Counting the vibrational levels of ⁶⁴Zn–¹³²Xe

Let ρ = r/(4.4 Å) > 0 be the scaled separation in ⁶⁴Zn–¹³²Xe, and u = 1/ρ. Without rotation, in cm⁻¹,

H = −B d²/dρ² + V, B = 0.02022, V = −181u⁶ − 279u⁸ + 330u¹⁰.

B belongs to the reduced mass 43.06 daltons. V was fitted to counterpoise-corrected CCSD(T) energies in a diffuse triple-zeta basis from 3.8 to 9.9 Å (rms error 4% of the depth), so its coefficients are not the true long-range constants. The rounded numbers define H, whose continuum starts at 0.

Bound the number N of negative eigenvalues, and the scattering length of this model. All claims are about this model, not about experiment.

Bounds on the scattering length, and figures marked "at least" or "at most", are rounded outwards (lower ones down, upper ones up).

The substitution ψ(ρ) = ρφ(u) turns ⟨H⟩/B into ∫(φ′² + qφ²)du, where bound states have φ(0) = 0, and

q = V/(Bu⁴) ≈ −8952u² − 13800u⁴ + 16320u⁶.

The long tail is now a finite well, since q ≥ 0 beyond u ≈ 1.12937. Bargmann's bound is the integral of u|q| over that well, about 3640.69 + 4771.89 − 5399.26 = 3013.32, so N ≤ 3013.

The curve Au¹⁰ − Cu⁶ is solvable at zero energy, by u·exp(−√(A/B)u⁴/4) times Laguerre polynomials, and gains a level each time C/√(AB) passes 5, 13, 21, …. It lies under V for A = 180 and C = 310.8, as 129.8 − 279u² + 150u⁴ ≥ 0. Then C/√(AB) = 162.91, so N ≤ 20.

By Sturm's oscillation theorem, N is the number of nodes of the solution of φ″ = qφ that decays into the repulsive wall; it need not vanish at u = 0. Enclose q between staircases and integrate from a point beyond which q ≥ 0. The higher staircase, started with φ = 0, raises H and can only lose nodes. The lower one, started with φ′ = 0, can only gain them. On 5 steps of 0.23, with the phase 0.23√(−q) of each step in units of π:

u | q at most | phase | nodes so far | q at least | phase | nodes so far
1.15 to 0.92 | 1780 | – | 0 | −7570 | 6.37 | 6
0.92 to 0.69 | −5620 | 5.49 | 5 | −7640 | 6.40 | 13
0.69 to 0.46 | −2350 | 3.55 | 9 | −5630 | 5.49 | 18
0.46 to 0.23 | −500 | 1.64 | 10 | −2360 | 3.56 | 22
0.23 to 0 | 0 | – | 11 | −510 | 1.65 | 23

These staircases give 11 ≤ N ≤ 23. Once the two counts agree, no level crosses zero between the staircases, and the scattering length −4.4φ′(0)/φ(0) Å lies between theirs. Starting from u = 1.3:

steps | N | scattering length (Å) | time
16 | 16 to 21 | no bound | 20 ms
64 | 18 to 19 | no bound | 90 ms
256 | 18 to 19 | no bound | 20 ms
1024 | 18 to 19 | no bound | 60 ms
4096 | 18 to 19 | no bound | 400 ms
16384 | 19 | [1166, 4782] | 0.99 s
65536 | 19 | [1622, 2201] | 3.9 s

So ⁶⁴Zn–¹³²Xe has exactly 19 vibrational levels in this model. Bargmann's integral is 159 times that, and the solvable curve has 1 too many. The semiclassical count, the integer part of ∫√(−q)du/π + 3/8 = 19.004, is right. Gribakin and Flambaum's estimate of the length is 20.4571(1 − tan 18.5043978π) = 1501 Å, which is too low by at least 120 Å. Some other isotopes, with 65536 steps:

pair | B | semiclassical | N | scattering length (Å)
⁶⁴Zn–¹²⁹Xe | 0.02037 | 18.94 | 18 | [−78.2, −76.4]
⁶⁴Zn–¹³¹Xe | 0.02027 | 18.98 | 18 | [−322, −302]
⁶⁶Zn–¹²⁹Xe | 0.01996 | 19.13 | 19 | [69.95, 70.43]
⁶⁸Zn–¹³¹Xe | 0.01947 | 19.36 | 19 | [30.469, 30.555]

Gaps and ratios use the printed bounds unless stated. Intermediate decimals and uncertified values are each rounded from full precision.